A particle in a convex heptagon

The vertices are A(6, 0), B(7, 4), C(6, 7), D(4, 7), E(1, 5), F(0, 3) and G(0, 1). Bound the lowest eigenvalue λ of the continuum −∇² with hard walls.

Bounds are rounded outwards (lower ones down, upper ones up), and mean energies are rounded up. Gaps and errors come from the printed bounds.

Each side has a linear function d that vanishes on it, and a point's distance from it is d/|∇d|.

side | function | length | value at (4, 4) | length/distance
AB | d₁ = y + 24 − 4x | √17 | 12 | 17/12
BC | d₂ = 25 − 3x − y | √10 | 9 | 10/9
CD | d₃ = 7 − y | 2 | 3 | 2/3
DE | d₄ = 2x + 13 − 3y | √13 | 9 | 13/9
EF | d₅ = 2x + 3 − y | √5 | 7 | 5/7
FG | d₆ = x | 2 | 4 | 1/2
GA | d₇ = x + 6y − 6 | √37 | 22 | 37/22

The area is S = 36.5, the perimeter P = 23.2098, and the last column adds up to Q = 7.5350. As 3d₁ + 5d₄ + 2d₇ = 125, the inradius is R ≤ 125/(3√17 + 5√13 + 2√37) ≤ 2.937. With j = 2.4048255… the first zero of J₀, the classical inequalities for convex regions give:

name | inequality | bound
Hersch | λ ≥ (π/2R)² | 0.2860
Makai | λ ≥ (πP/4S)² | 0.2494
Faber–Krahn | λ ≥ πj²/S | 0.4977
Pólya–Szegő | λ ≤ j²Q/2S | 0.5970
Pólya | λ ≤ (πP/2S)² | 0.9977

Next, |∇ψ|² = (1/10)(∂xψ + 3∂yψ)² + (1/10)(3∂xψ − ∂yψ)². The longest chords in these directions are (42/19)×(1, 3) (between C and (72/19, 7/19)) and (27/13)×(3, −1) (between F and (81/13, 12/13)). On a chord t×v, the squared derivative along v costs at least π²/t², so λ ≥ π²(361/17640 + 169/7290) ≥ 0.4307.

Barta's bound is the infimum of −∇²φ/φ for a positive φ. With φ = d₁^0.8 d₂^0.2 d₃^0.4 d₄^0.6 d₅^0.4 d₆^0.4 d₇^0.9 that ratio is

2.72/d₁² + 1.6/d₂² + 0.24/d₃² + 3.12/d₄² + 1.2/d₅² + 0.24/d₆² + 3.33/d₇² − 3.52/(d₁d₂) + 0.64/(d₁d₃) + 10.56/(d₁d₄) + 5.76/(d₁d₅) + 2.56/(d₁d₆) − 2.88/(d₁d₇) − 0.16/(d₂d₃) + 0.72/(d₂d₄) + 0.8/(d₂d₅) + 0.48/(d₂d₆) + 3.24/(d₂d₇) − 1.44/(d₃d₄) − 0.32/(d₃d₅) + 4.32/(d₃d₇) − 3.36/(d₄d₅) − 0.96/(d₄d₆) + 17.28/(d₄d₇) − 0.64/(d₅d₆) + 2.88/(d₅d₇) − 0.72/(d₆d₇).

Exact Bernstein coefficients on 14 triangles show it to be at least 0.369. At (3.3, 3.8), where d = (14.6, 11.3, 3.2, 8.2, 5.8, 3.3, 20.1), it is 0.3699. This bound is below Faber–Krahn's.

Crouzeix–Raviart elements prove λ₂ ≥ 1.21, so Temple's bound is mean − variance/(1.21 − mean). The trial states are d₁d₂d₃d₄d₅d₆d₇ times a polynomial. The mean energy and variance below belong to the polynomial that is best for Temple, and Rayleigh's upper bound has its own.

degree | terms | mean | variance | Temple | Rayleigh | gap/Rayleigh | time
0 | 1 | 0.73021 | 0.3205 | 0.0622 | 0.73021 | 91% | 9 ms
1 | 3 | 0.6306 | 0.1624 | 0.3503 | 0.6050 | 42% | 10 ms
2 | 6 | 0.6476 | 0.15245 | 0.3765 | 0.5708 | 34% | 10 ms
4 | 15 | 0.6437 | 0.1352 | 0.4049 | 0.5464 | 26% | 20 ms
6 | 28 | 0.6217 | 0.1156 | 0.4252 | 0.5396 | 21% | 30 ms
8 | 45 | 0.6015 | 0.09726 | 0.4416 | 0.5375 | 18% | 50 ms

Lehmann–Goerisch with 1046 quintic finite-element functions gives 0.5360825 ≤ λ ≤ 0.5360827. Measured from the latter, Temple's error at degree 8 is about 67 times Rayleigh's. At F, with 153.4°, ψ grows as r^1.17, but these polynomials as r².